Weighted clusters for the spin-1/2 J–Q model on the stacked triangular lattice, J = (1, 0.2), Q = 5

Spins 1/2 sit on the infinite stacked triangular lattice (identical layers directly above each other). Its 3D cell has one site (A), and A(1,0,0) is A shifted by (1,0,0) cells. Each cell's four bonds form two symmetry classes:
class 1, J₁ = 1: A–A(1,0,0), A–A(0,1,0), A–A(1,−1,0) (in a layer, making sheets)
class 2, J₂ = 0.2: A–A(0,0,1) (between layers, making chains)
H = Σ J Sᵢ·Sⱼ − Q Σ R counts each bond once, with Q = 5 and ħ = 1. Each cell has a term R on the rings A–A(0,0,1)–A(0,1,1)–A(0,1,0), A–A(0,0,1)–A(1,−1,1)–A(1,−1,0) and A–A(0,0,1)–A(1,0,1)–A(1,0,0). On a ring 1–2–3–4, R = Π₁₂Π₃₄ + Π₁₄Π₂₃, with the singlet projector Πᵢⱼ = 1/4 − Sᵢ·Sⱼ. Bound the ground-state energy per site, e.

Bounds are rounded outwards (lower ones down, upper ones up). Unless stated otherwise, gaps and percentages come from the printed numbers.

Let c₁, c₂ be the means of ⟨S·S⟩ over each class and r that of ⟨R⟩ over the rings. Then e = 3c₁ + 0.2 c₂ − 15r. One bond has S·S = −3/4, 1/4 at total spin 0, 1, with levels −0.75, 0.25 in class 1; −0.15, 0.05 in class 2. R lies between 0 and 3/2. Term by term, e ≥ −3 × 0.75 − 0.15 − 3 × 7.5 = −24.9000.

Any state bounds e from above. These repeat a unit along the given cell vectors, perhaps with commuting or disjoint gates on top, so that interval arithmetic can evaluate them on the infinite lattice.
optimized unit | repeated by | e ≤
two unentangled spins | (1,0,0) (0,1,1) (0,1,−1) | −6.55 + 10⁻⁶
one 16-site cluster | (2,0,1) (2,−2,−1) (0,2,−2) | −9.1391
one 16-site cluster joined by four 4-site gates | (2,0,1) (2,−2,−1) (0,2,−2) | −9.5113

For Anderson's cluster bound, spread one cell's total couplings, 3 for c₁, 0.2 for c₂ and −15 for r, over the matching terms in a cluster, to make an operator W. Averaged over its symmetry copies, ⟨W⟩ = e in the ground state, so e ≥ λ for its lowest eigenvalue λ. The weights can be tuned, and other terms added with weights that cancel over equivalent places, since neither changes that average. These are six of 39 clusters tried with tuned weights, each the best trade-off of bound and simplicity in its size range, except IV, picked as a weaker contrast:
I, a square with two of its 20 neighbours: A, A(1,0,0), A(1,0,1), A(0,0,1), A(0,1,0), A(1,−1,0)
II, a class-1 bond with six of its twelve neighbours: A, A(1,0,0), A(0,1,0), A(1,−1,0), A(0,0,1), A(0,0,−1), A(1,0,1), A(1,0,−1)
III, a class-1 triangle with six of its 15 neighbours: A, A(1,0,0), A(0,1,0), A(0,0,1), A(0,0,−1), A(1,0,1), A(1,0,−1), A(0,1,1), A(0,1,−1)
IV, a square with eight of its 20 neighbours: A, A(1,0,0), A(1,0,1), A(0,0,1), A(0,1,0), A(1,−1,0), A(0,1,1), A(1,−1,1), A(−1,0,0), A(2,0,0), A(−1,0,1), A(2,0,1)
V, a class-1 triangle with ten of its 15 neighbours: A, A(1,0,0), A(0,1,0), A(1,1,0), A(1,−1,0), A(2,0,0), A(2,−1,0), A(0,0,1), A(0,0,−1), A(0,1,1), A(0,1,−1), A(1,0,1), A(1,0,−1)
VI, a class-1 triangle with 13 of its 15 neighbours: A, A(1,0,0), A(0,1,0), A(1,1,0), A(1,−1,0), A(2,0,0), A(2,−1,0), A(0,0,1), A(0,0,−1), A(0,1,1), A(0,1,−1), A(1,0,1), A(1,0,−1), A(−1,1,0), A(0,−1,0), A(0,2,0)

The table has certified lower bounds on e, with the number of free weights in brackets. The gap is from a row's best bound to the best trial state's energy, relative to 7.6363, that state's depth below the infinite-temperature energy −1.875.
cluster | sites | bonds by class | equal weights | tuned weights | added pair terms | added four-site terms | gap | seconds
I | 6 | 6+2 | −23.1111 | −19.8218 (2) | −19.8110 (3) | −19.7384 (4) | 134% | <0.1
II | 8 | 7+4 | −21.1270 | −14.0172 (2) | −13.7534 (3) | −13.6826 (6) | 55% | 0.4
III | 9 | 9+6 | −13.8539 | −13.4707 (1) | none free | −13.4648 (3) | 52% | 0.1
IV | 12 | 14+6 | −19.6435 | −19.3910 (6) | −19.3667 (10) | −19.3506 (64) | 129% | 3
V | 13 | 18+6 | −13.8358 | −12.5469 (10) | −12.2432 (21) | not run | 36% | 2
VI | 16 | 24+6 | −13.8149 | −12.5109 (13) | −12.2230 (37) | not run | 36% | 24
On VI, tuned weights close 30% of the gap from −13.8149 and added pair terms 6.7%. The 9 sites of III beat the 12 of IV by 5.8858.

Number the sites of V from 1 to 13. Each row's terms share its weight evenly.
for | terms | equal weight | mean in a ground state of that W | tuned weight
c₁ | 1–2, 2–3 | 1/3 | −0.230 | −1.22
c₁ | 1–3 | 1/6 | −0.032 | 0.56
c₁ | 1–5, 3–4 | 1/3 | −0.023 | 0.85
c₁ | 2–4, 2–5 | 1/3 | 0.005 | 3.89
c₁ | 2–6, 2–7 | 1/3 | −0.004 | 4.73
c₁ | 4–6, 5–7 | 1/3 | −0.676 | 0.7
c₁ | 6–7 | 1/6 | −0.253 | 0.27
c₁ | 8–10, 9–11 | 1/3 | 0.096 | −0.4
c₁ | 8–12, 9–13, 10–12, 11–13 | 2/3 | −0.357 | −6.38
c₂ | 1–8, 1–9, 3–10, 3–11 | 2/15 | −0.426 | −8.8
c₂ | 2–12, 2–13 | 1/15 | −0.376 | 9
r | 1–8–12–2, 3–10–12–2, 9–1–2–13, 11–3–2–13 | −10 | 0.986 | −14.65
r | 1–8–10–3, 9–1–3–11 | −5 | 0.667 | −0.35
Equal weights let r be 0.667 on 1–8–10–3 but 0.986 on the equivalent 1–8–12–2. Tuning gives these two terms the weights −0.18 and −3.7, and both means become 0.812 in a mixture of the tuned W's lowest states. For total Sᶻ = 1/2, 3/2, 5/2, 7/2, 9/2, W's lowest levels are −12.5485, −12.5477, −12.5461, −12.5454, −10.8382, and no other sector goes below the least of them. With these rounded weights, interval Cholesky factorization proves W ≥ −12.5485, so e ≥ −12.5485. The table's −12.5469 comes from a separate certificate, with the weights tuned to seven decimals.

That optimum still tells apart operators that the lattice makes equivalent. Added terms equalize the sets (a), (b) and (c) in turn, each the best of up to four tried, using eight of the eleven further free weights.
set | added terms | mean just before its turn | weight
(a) | S·S on 1–10, 1–11, 3–8, 3–9 | 0.062 | −0.91
(a) | S·S on 1–12, 1–13, 3–12, 3–13 | 0.050 | −1.73
(a) | S·S on 2–8, 2–9, 2–10, 2–11 | 0.044 | −1.83
(a) | S·S on 4–10, 4–11, 5–8, 5–9 | 0.099 | 0.03
(a) | S·S on 4–12, 4–13, 5–12, 5–13 | 0.124 | 2.06
(a) | S·S on 6–12, 6–13, 7–12, 7–13 | 0.118 | 2.38
(b) | S·S on 1–4, 3–5 | 0.076 | −0.18
(b) | S·S on 1–7, 3–6 | 0.097 | −0.32
(b) | S·S on 4–7, 5–6 | 0.232 | 0.5
(c) | S·S on 1–6, 3–7 | −0.039 | −0.18
(c) | S·S on 4–5 | 0.095 | 0.18
The 13 earlier weights are now −3.96, 0.22, 0.45, 6.07, 6.56, 0.47, 0.27, −0.42, −6.66, −8.77, 8.97, −14.68, −0.32. With this rounding, W ≥ −12.2633, so e ≥ −12.2633, a gain of 0.2852. With unrounded weights, the three steps bring 78%, 17% and 6% of the gain (101% in all, owing to rounding). The table's −12.2432 comes from a separate certificate, with all 21 free weights tuned to seven decimals.

The best lower bound is the table's entry for VI with added pair terms, whose certificate isn't printed. So −12.2230 ≤ e ≤ −9.5113, which is 2.9613 to 5.6730 below the unentangled state's −6.55. Diagonalizing 16 sites with periods (2,0,1) (2,−2,−1) (0,2,−2) gives an uncertified −11.2068.
uncertified mean | optimum of cluster VI | best trial state | difference × coefficient in e
c₁ | −0.0813 | −0.0659 | 0.0462
c₂ | −0.4376 | −0.4104 | 0.0054
r | 0.7928 | 0.6154 | 2.6610
The last column adds up to 2.7126, which differs from cluster VI's gap of 2.7117 as its optimum's means are only approximate.

Retuning cluster V, without added terms, at other values of Q gives these bounds, beside its uncertified means:
Q | e ≥ | c₁ | c₂ | r
2 | −5.2477 | −0.10 | −0.44 | 0.81
3 | −7.6768 | −0.10 | −0.44 | 0.81
4 | −10.1109 | −0.09 | −0.44 | 0.81
6 | −14.9841 | −0.09 | −0.44 | 0.81
7 | −17.4219 | −0.09 | −0.44 | 0.81
9 | −22.2984 | −0.09 | −0.44 | 0.81
Used as a trial state at another Q, the original ground state has energy e + (−3r)(Q − 5), which can't be below that row's bound. Since e ≤ −9.5113, Q = 9 gives r ≤ (−22.2984 + 9.5113)/(−12) ≤ 1.066 and Q = 2 gives r ≥ (−5.2477 + 9.5113)/9 ≥ 0.473.